Lower bounds from smaller clusters, for K⁺ μ⁺ π⁻ μ⁻

Four point charges move in continuous three-dimensional space, with H = Σ pᵢ²/2mᵢ + Σᵢ<ⱼ qᵢqⱼ/rᵢⱼ and ħ = 1. Particles 1 to 4 are K⁺, π⁻, μ⁺, μ⁻, with charges +1, −1, +1, −1 and masses 4.672, 1.321, 1, 1 in muon masses, so that energies are in muonic hartree. Only Coulomb forces act, and nothing decays. E is the bottom of the spectrum, at zero total momentum. Labels such as 12 name groups of particles. Bound E by splitting H.

Bounds are rounded outwards (lower ones down, upper ones up), with each ν in the sums over pairs rounded down. Gaps, and percentages of them, come from the printed numbers.

If H is split into pieces, E is at least the sum of their ground energies. An attraction −g/r with kinetic energy νk²/2, where the momentum k is conjugate to the separation, has the ground energy −g²/(2ν). An isolated pair has ν = 1/mᵢ + 1/mⱼ:
attracting pairs | g | ν | energy alone
12 | 1 | 1/4.672 + 1/1.321 | −0.5149
14 | 1 | 1/4.672 + 1 | −0.4118
23 | 1 | 1/1.321 + 1 | −0.2846
34 | 1 | 2 | −0.25

Drop the repulsions (13, 24) and divide each particle's kinetic energy equally among its attractions. Rounded down, the pairs get ν₁₂ = 0.4855; ν₁₄ = 0.6070; ν₂₃ = 0.8785; ν₃₄ = 1, so E ≥ −½[1/0.4855 + 1/0.6070 + 1/0.8785 + 1/1] ≥ −2.9228. Better, particle 1 gives 0.58 to 12 and 0.42 to 14; 2 gives 0.82 to 12 and 0.18 to 23; 3 gives 0.6 to 23 and 0.4 to 34; 4 gives 0.65 to 14 and 0.35 to 34. Then ν₁₂ = 0.7448; ν₁₄ = 0.7398; ν₂₃ = 0.7362; ν₃₄ = 0.75, and E ≥ −½[1/0.7448 + 1/0.7398 + 1/0.7362 + 1/0.75] ≥ −2.6931.

At zero total momentum p₁ can be eliminated, and any combination Σcₙpₙ with cⱼ − cᵢ = 1 (and c₁ = 0) is conjugate to the separation of i and j. A semidefinite program picks
k₁₂ = p₂ + 0.41p₃ + 0.201p₄, ν₁₂ = 0.826
k₁₄ = 0.151p₂ + 0.346p₃ + p₄, ν₁₄ = 0.955
k₂₃ = −0.311p₂ + 0.689p₃ + 0.137p₄, ν₂₃ = 1.138
k₃₄ = −0.098p₂ − 0.59p₃ + 0.41p₄, ν₃₄ = 1.206
To three decimals, Σνk² is 0.969p₂² + 1.213p₃² + 1.212p₄² + 0.429p₂·p₃ + 0.427p₂·p₄ + 0.428p₃·p₄, and twice the kinetic energy is 0.971p₂² + 1.214p₃² + 1.214p₄² + 0.428p₂·p₃ + 0.428p₂·p₄ + 0.428p₃·p₄. Unrounded, the latter minus the former is positive semidefinite. So E ≥ −½[1/0.826 + 1/0.955 + 1/1.138 + 1/1.206] ≥ −1.9829.

A triple can also keep part of a repulsion. Each takes a positive part of the kinetic form, which fixes its three ν (rounded here, with their shares of the isolated values; the rest of each is spent in triples that lack that pair). Its energy is at least inf (hφ)/φ for its Hamiltonian h and any φ > 0 (Barta). Here log φ is a polynomial of 255 terms in compactified distances, and Bernstein expansions verify the infimum. With optimized shares:
124: potential −0.57/r₁₂ − 0.67/r₁₄ + 0.66/r₂₄, with ν₁₂ = 0.5081 (52%), ν₁₄ = 0.6819 (56%), ν₂₄ = 0.4776 (27%). Its pair 14 alone would have −0.3292, and the triple is above −0.33212.
123: potential −0.43/r₁₂ − 0.66/r₂₃ + 0.58/r₁₃, with ν₁₂ = 0.4522 (47%), ν₂₃ = 0.9284 (53%), ν₁₃ = 0.1545 (13%). Its pair 23 alone would have −0.2346, and the triple is above −0.23592.
234: potential −0.34/r₂₃ − 0.43/r₃₄ + 0.34/r₂₄, with ν₂₃ = 0.6384 (36%), ν₃₄ = 0.7969 (40%), ν₂₄ = 0.0371 (2.1%). Its pair 34 alone would have −0.1160, and the triple is above −0.13027.
134: potential −0.33/r₁₄ − 0.57/r₃₄ + 0.42/r₁₃, with ν₁₄ = 0.4836 (40%), ν₃₄ = 0.9972 (50%), ν₁₃ = 0.1212 (10%). Its pair 34 alone would have −0.1629, and the triple is above −0.16399.
So E ≥ −0.33212 − 0.23592 − 0.13027 − 0.16399 ≥ −0.8623.

Alternatively, keep all six forces. At each distance R of its nuclei, a hydrogen molecule's electrons lie above the clamped curve W(R), which includes 1/R and is bounded below separately. Let −ε(s) be the resulting lower bound on the nuclear motion sk²/2 + W, so that ε(0) = 1.1746. Let 2 and 4 play the molecule's electrons, with an inverse mass of at least a = 0.757, and keep only the relative motion of 1 and 3, whose inverse masses, rounded down, add up to ν = 1.214. Scaling gives s = ν/a ≥ 1.6, and E ≥ −ε/a = −1.0118/0.757 ≥ −1.3366. Better, give a share θ of the whole potential to this molecule, with a = 0.757, and the rest to a second, of opposite charges, in which 1 and 3 play the electrons, with inverse mass b = 0.214. What is left lets the nuclei vibrate with s = (1.214 − 2b)/a ≥ 1 and (1.757 − 2a)/b ≥ 1.1. So E ≥ −1.0118θ²/a − 1.0118(1 − θ)²/b, whose maximum, near θ = 0.780, is at least −1.0421. The value ε = 1.0118 isn't set by the well, but is all that is proved about W beyond R = 170.

From above, 200 correlated Gaussians give E ≤ −0.7697, in ball arithmetic. Relative to that energy:
pieces | E ≥ | gap | seconds
pairs, equal shares | −2.9228 | 280% | –
pairs, tuned shares | −2.6931 | 250% | –
pairs, mixed momenta | −1.9829 | 158% | 0.06
triples | −0.8623 | 12% | 120
one hydrogen molecule | −1.3366 | 74% | –
two hydrogen molecules | −1.0421 | 35% | –
Thus −0.8623 ≤ E ≤ −0.7697, from the row for triples. Triples close 92% of the gap that pairs leave.

The rest is uncertified. The triples' own trial energies add up to −0.8565, so up to about 6.3% of their gap comes from bounding them, and the rest from the splitting. With the repulsions dropped, the best triples would give about −1.92. In the Gaussian state the repulsion is 0.257 (13) and 0.264 (24), or 43% of the pairs' gap of 1.2132. Each triple's mean in that state exceeds its bound. The last column is the loss, relative to |E|, of the best splitting without that triple and its copies.
triple | mean | excess, over all copies | loss without it
124 | −0.30672 | 0.02540 | 26%
123 | −0.21265 | 0.02327 | 24%
234 | −0.10780 | 0.02247 | 13%
134 | −0.14258 | 0.02141 | 17%

The relaxations' optimal ⟨1/r⟩, beside the Gaussian state's:
pairs | coupling | pairs' optimum | triples' optimum | Gaussians
12 | −1 | 1.21 | 0.79 | 0.932
13 | +1 | dropped | 0.29 | 0.257
14 | −1 | 1.05 | 0.58 | 0.361
23 | −1 | 0.879 | 0.45 | 0.296
24 | +1 | dropped | 0.27 | 0.264
34 | −1 | 0.829 | 0.45 | 0.472